Density-matrix bounds for SiBr₂ as its Si–Br bonds stretch, (8e, 7o)

The model geometry is C2v, with these bond lengths in Å: each Si–Br 2.26. Angle: Br1–Si–Br2 102°. From there Si–Br1 and Si–Br2 are set to r = 1.9, 2.26, 2.7, 3.3, 3.8, 4.5 and 5.6 Å, the pieces moving rigidly. At each point H is the Coulomb Hamiltonian of 8 electrons in the 7 natural orbitals of a ¹A₁ CASSCF/cc-pVDZ solution, with 38 inner orbitals (16 a₁, 4 a₂, 5 b₁, 13 b₂) kept full. This finite model is defined by its integrals in double precision, and its lower bounds say nothing about the continuum.

Orbitals at 2.26 Å (C2v labels; main atomic weights; outer means beyond the valence shells):
1 (a₂): nonbonding π; Br 4p 99%
2 (b₁): π(Si–Br); Br 4p 87%, Si 3p 12%
3 (b₂): σ(Si–Br); Br 4p 75%, Si 3p 23%
4 (a₁): on Si; Si 3s 65%, Si 3p 28%
5 (b₁): Si 3pπ
6 (b₂): σ*(Si–Br); Si 3p 66%, Br 4p 18%, non-valence 12%
7 (a₁): partly outer

E(r) is H's lowest singlet eigenvalue, in millihartree (mEh) from −5433.767 hartree. The correlation energy will mean its depth below the restricted Hartree–Fock solution of H that is reached from Φ, the closed-shell determinant of these orbitals with most weight in that state. How do the lower bounds hold up along this path, and do MP2 or coupled cluster fall below them?

Energy bounds are rounded outwards (lower ones down, upper ones up), and MP2, CCSD and CCSD(T) energies towards E. The bounds' gaps, and the percentages that follow, come from the printed numbers.

⟨H⟩ is linear in the one- and two-electron density matrices (the moments), so its minimum under conditions that every state obeys is a lower bound, here certified in interval arithmetic. The minimizing moments are called the optimum. With annihilators a, occupations n = a†a and their total N, ⟨B†B⟩ ≥ 0 for any linear combination B of monomials aa (D), a†a† (Q) or a†a (G). For aaa (T1) or a†aa (T2), the three-electron terms cancel in ⟨B†B + BB†⟩ ≥ 0. The moments are spin-invariant, and obey the sum rules ⟨X(N − 8)⟩ = ⟨XS_z⟩ = 0 for X = 1 or a†a.

Full CI gives the trial state Ψ (¹A₁), which is numerically exact, so the gaps below are the lower bounds' own slack.
r | natural occupations | weight of Φ | correlation energy | E ≤
1.9 Å | 2.00 2.00 2.00 1.91 0.07 0.02 0.01 | 0.95 | 37.2 | 90.247
2.26 Å | 2.00 2.00 1.99 1.90 0.07 0.03 0.01 | 0.95 | 38.7 | −39.402
2.7 Å | 2.00 1.99 1.98 1.90 0.06 0.04 0.03 | 0.93 | 42.3 | 14.485
3.3 Å | 1.97 1.96 1.83 1.81 0.19 0.17 0.07 | 0.80 | 78.3 | 112.404
3.8 Å | 1.94 1.94 1.61 1.58 0.42 0.39 0.12 | 0.58 | 122 | 162.938
4.5 Å | 1.92 1.92 1.26 1.23 0.77 0.74 0.15 | 0.25 | 192 | 185.665
5.6 Å | 1.98 1.98 1.05 1.04 0.96 0.95 0.04 | 0.15 | 237 | 190.151

Lower bounds, with each gap as a share of the correlation energy:
r | DQ | DQG | DQG+T1 | DQG+T1+T2
1.9 Å | 48.2 (113%) | 89.334 (2.5%) | 89.875 (1.0%) | 90.229 (0.048%)
2.26 Å | −91.4 (134%) | −41.122 (4.4%) | −40.034 (1.6%) | −39.439 (0.096%)
2.7 Å | −96.0 (261%) | 9.44 (12%) | 12.794 (4.0%) | 14.353 (0.31%)
3.3 Å | −150 (335%) | 109.47 (3.7%) | 110.630 (2.3%) | 112.087 (0.40%)
3.8 Å | −204 (301%) | 158.63 (3.5%) | 159.99 (2.4%) | 162.178 (0.62%)
4.5 Å | −266 (235%) | 183.45 (1.2%) | 184.183 (0.77%) | 185.188 (0.25%)
5.6 Å | −332 (220%) | 190.017 (0.057%) | 190.081 (0.030%) | 190.139 (0.0051%)
mean seconds | 0.03 | 0.06 | 0.1 | 0.6

Next is the DQG optimum, uncertified. An eigenvalue is the least value of a condition's mean square over B with coefficients of norm 1 (– if above −10⁻⁵). At 4.5 Å and 5.6 Å another singlet is so close that the optimum may resemble a mixture of states.
r | DQG gap | largest difference from Ψ's occupations | T1 eigenvalue | T2 eigenvalue | gap closed by T1
1.9 Å | 0.913 | 0.0010 | −0.0010 | −0.0015 | 59%
2.26 Å | 1.720 | 0.0025 | −0.0027 | −0.0036 | 63%
2.7 Å | 5.045 | 0.012 | −0.0084 | −0.012 | 66%
3.3 Å | 2.934 | 0.019 | −0.014 | −0.018 | 40%
3.8 Å | 4.308 | 0.019 | −0.030 | −0.045 | 32%
4.5 Å | 2.215 | 0.062 | −0.065 | −0.10 | 33%
5.6 Å | 0.134 | 0.021 | −0.073 | −0.12 | 48%

At 2.26 Å, Ψ has the leading weights |2222000⟩ 0.947, |2220200⟩ 0.030, |2220020⟩ 0.011 (digits are occupations of that point's natural orbitals, in order). The DQG optimum violates T2, for example on orbitals 3 [σ(Si–Br)], 4 [on Si] and 6 [σ*(Si–Br)]. Take B₁ = a†₆↓a₄↑a₃↑ and B₂ = a†₄↓a₆↑a₃↑ (braces are anticommutators).
rounded mean of | Ψ | DQG
{B₁†, B₁} = n₃↑n₄↑(1−n₆↓) + (1−n₃↑)(1−n₄↑)n₆↓ = n₆↓ + n₃↑n₄↑ − n₃↑n₆↓ − n₄↑n₆↓ | 0.9486 | 0.9507
{B₂†, B₂} = n₃↑(1−n₄↓)n₆↑ + (1−n₃↑)n₄↓(1−n₆↑) | 0.0113 | 0.0103
{B₁†, B₂} = −[n₃↑ + (1−n₃↑)]a†₄↑a†₄↓a₆↓a₆↑ = −a†₄↑a†₄↓a₆↓a₆↑ | 0.1024 | 0.1039
In the last column the cross term's size exceeds the Cauchy–Schwarz limit √(0.9507×0.0103) = 0.0990. For B = B₁ − 8B₂, ⟨B†B + BB†⟩ = 0.9507 + 64×0.0103 − 16×0.1039 = −0.0525, against 0.0334 in Ψ. Alone, this 2×2 block gives E ≥ −41.044, closing 4.5% of the gap.

That optimum also violates T1, for example on orbitals 3 [σ(Si–Br)], 4 [on Si] and 6 [σ*(Si–Br)]. Take B₁ = a₄↓a₄↑a₃↑ and B₂ = a₆↓a₆↑a₃↑.
rounded mean of | Ψ | DQG
{B₁†, B₁} = n₃↑n₄↑n₄↓ + (1−n₃↑)(1−n₄↑)(1−n₄↓) = 1 − n₃↑ − n₄↑ − n₄↓ + n₃↑n₄↑ + n₃↑n₄↓ + n₄↑n₄↓ | 0.9487 | 0.9505
{B₂†, B₂} = n₃↑n₆↑n₆↓ + (1−n₃↑)(1−n₆↑)(1−n₆↓) | 0.0113 | 0.0105
{B₁†, B₂} = [n₃↑ + (1−n₃↑)]a†₄↑a†₄↓a₆↓a₆↑ = a†₄↑a†₄↓a₆↓a₆↑ | −0.1024 | −0.1039
In the last column the cross term's size exceeds the Cauchy–Schwarz limit √(0.9505×0.0105) = 0.0999. For B = B₁ + 8B₂, ⟨B†B + BB†⟩ = 0.9505 + 64×0.0105 − 16×0.1039 = −0.0399, against 0.0335 in Ψ. Alone, this 2×2 block gives E ≥ −41.075, closing 2.7% of the gap.

At 2.7 Å, where the DQG gap is largest in mEh, Ψ has the leading weights |2222000⟩ 0.934, |2220200⟩ 0.026, |2220020⟩ 0.011. The DQG optimum violates T2, for example on orbitals 3 [σ(Si–Br)], 4 [on Si] and 6, 7 [σ*(Si–Br)]. Take B₁ = a†₆↓a₇↑a₄↑ and B₂ = a†₆↓a₆↑a₃↑.
rounded mean of | Ψ | DQG
{B₁†, B₁} = n₄↑(1−n₆↓)n₇↑ + (1−n₄↑)n₆↓(1−n₇↑) = n₆↓ − n₄↑n₆↓ + n₄↑n₇↑ − n₆↓n₇↑ | 0.0137 | 0.0145
{B₂†, B₂} = n₃↑n₆↑(1−n₆↓) + (1−n₃↑)(1−n₆↑)n₆↓ | 0.0022 | −0.0006
{B₁†, B₂} = [(1−n₆↓) + n₆↓]a†₄↑a†₇↑a₆↑a₃↑ = a†₄↑a†₇↑a₆↑a₃↑ | 0.0047 | 0.0060
The last column's −0.0006 for B₂ is already impossible, and the cross term makes it worse. For B = B₁ − 2B₂, ⟨B†B + BB†⟩ = 0.0145 − 4×0.0006 − 4×0.0060 = −0.0119, against 0.0037 in Ψ. Alone, this 2×2 block gives E ≥ 9.65, closing 4.2% of the gap.

That optimum also violates T1, for example on orbitals 4 [on Si], 5 [Si 3pπ] and 6, 7 [σ*(Si–Br)]. Take B₁ = a₇↑a₆↓a₆↑, B₂ = a₇↑a₅↓a₅↑ and B₃ = a₇↑a₄↓a₄↑.
rounded mean of | Ψ | DQG
{B₁†, B₁} = n₆↑n₆↓n₇↑ + (1−n₆↑)(1−n₆↓)(1−n₇↑) = 1 − n₆↑ − n₆↓ − n₇↑ + n₆↑n₆↓ + n₆↑n₇↑ + n₆↓n₇↑ | 0.9622 | 0.9634
{B₂†, B₂} = n₅↑n₅↓n₇↑ + (1−n₅↑)(1−n₅↓)(1−n₇↑) | 0.9524 | 0.9529
{B₃†, B₃} = n₄↑n₄↓n₇↑ + (1−n₄↑)(1−n₄↓)(1−n₇↑) | 0.0392 | 0.0382
{B₁†, B₂} = [n₇↑ + (1−n₇↑)]a†₆↑a†₆↓a₅↓a₅↑ = a†₆↑a†₆↓a₅↓a₅↑ | 0.0172 | 0.0190
{B₁†, B₃} = [n₇↑ + (1−n₇↑)]a†₆↑a†₆↓a₄↓a₄↑ = a†₆↑a†₆↓a₄↓a₄↑ | −0.1043 | −0.1130
{B₂†, B₃} = [n₇↑ + (1−n₇↑)]a†₅↑a†₅↓a₄↓a₄↑ = a†₅↑a†₅↓a₄↓a₄↑ | −0.1555 | −0.1671
For B = B₁ + 2B₂ + 10B₃, the last column gives ⟨B†B + BB†⟩ = 0.9634 + 4×0.9529 + 100×0.0382 + 4×0.0190 − 20×0.1130 − 40×0.1671 = −0.2730, against 0.4546 in Ψ. Alone, this 3×3 block gives E ≥ 9.54, closing 2.0% of the gap.

At 5.6 Å, Ψ has the leading weights |2211110⟩ 0.255, |2222000⟩ 0.151, |2220200⟩ 0.133. The DQG optimum violates T1, for example on orbitals 3 [σ(Si–Br)] and 5, 6 [σ*(Si–Br)]. Take B₁ = a₅↓a₅↑a₃↑ and B₂ = a₆↓a₆↑a₃↑.
rounded mean of | Ψ | DQG
{B₁†, B₁} = n₃↑n₅↑n₅↓ + (1−n₃↑)(1−n₅↑)(1−n₅↓) = 1 − n₃↑ − n₅↑ − n₅↓ + n₃↑n₅↑ + n₃↑n₅↓ + n₅↑n₅↓ | 0.308 | 0.226
{B₂†, B₂} = n₃↑n₆↑n₆↓ + (1−n₃↑)(1−n₆↑)(1−n₆↓) | 0.005 | −0.001
{B₁†, B₂} = [n₃↑ + (1−n₃↑)]a†₅↑a†₅↓a₆↓a₆↑ = a†₅↑a†₅↓a₆↓a₆↑ | 0.002 | 0.097
The last column's −0.001 for B₂ is already impossible, and the cross term makes it worse. For B = B₁ − 2B₂, ⟨B†B + BB†⟩ = 0.226 − 4×0.001 − 4×0.097 = −0.166, against 0.320 in Ψ. Alone, this 2×2 block, the better of two tried, gives E ≥ 190.029, closing 9.0% of the gap.

MP2, CCSD (iterated from the CISD amplitudes) and CCSD(T) are floating-point values for the same H, on the restricted Hartree–Fock solution that Φ relaxes to. A value below a lower bound is marked with the first rung that shows it. A – means that the method was not run, the reference being too poor, or did not converge. A ? means that the printed bounds do not decide. Unmarked values lie above E.
r | HOMO–LUMO gap (hartree) | MP2 | CCSD | CCSD(T)
1.9 Å | 0.52 | 103.9 | 90.410 | 90.276
2.26 Å | 0.52 | −24.8 | −39.14 | −39.362
2.7 Å | 0.41 | 30.9 | 15.39 | 14.70
3.3 Å | 0.30 | 144.7 | 119.3 | 115.7
3.8 Å | 0.22 | 217.4 | 163.97 | 162.48 ?
4.5 Å | 0.13 | 272.5 | 179.2 < DQG | 114.0 < DQG
5.6 Å | 0.07 | 227.4 | – | –
CCSD is below this H's exact energy at 4.5 Å, by at least 185.188 − 179.2 = 5.988 mEh (3.1% of the correlation energy). CCSD(T) is below this H's exact energy at 4.5 Å, by at least 185.188 − 114.0 = 71.188 mEh (37% of the correlation energy).

One point's lower bound and another's upper bound enclose E(5.6 Å) − E(2.26 Å), which the trial energies put at 229.553.
conditions | at least | at most | width over that
DQG | 190.017 − (−39.402) = 229.419 | 190.151 − (−41.122) = 231.273 | 0.81%
DQG+T1 | 190.081 − (−39.402) = 229.483 | 190.151 − (−40.034) = 230.185 | 0.31%
DQG+T1+T2 | 190.139 − (−39.402) = 229.541 | 190.151 − (−39.439) = 229.59 | 0.021%
DQG proves that 2.26 Å is the lowest of these points in this orbital space, whereas DQ cannot rule out 2.7 Å, 3.3 Å, 3.8 Å, 4.5 Å or 5.6 Å.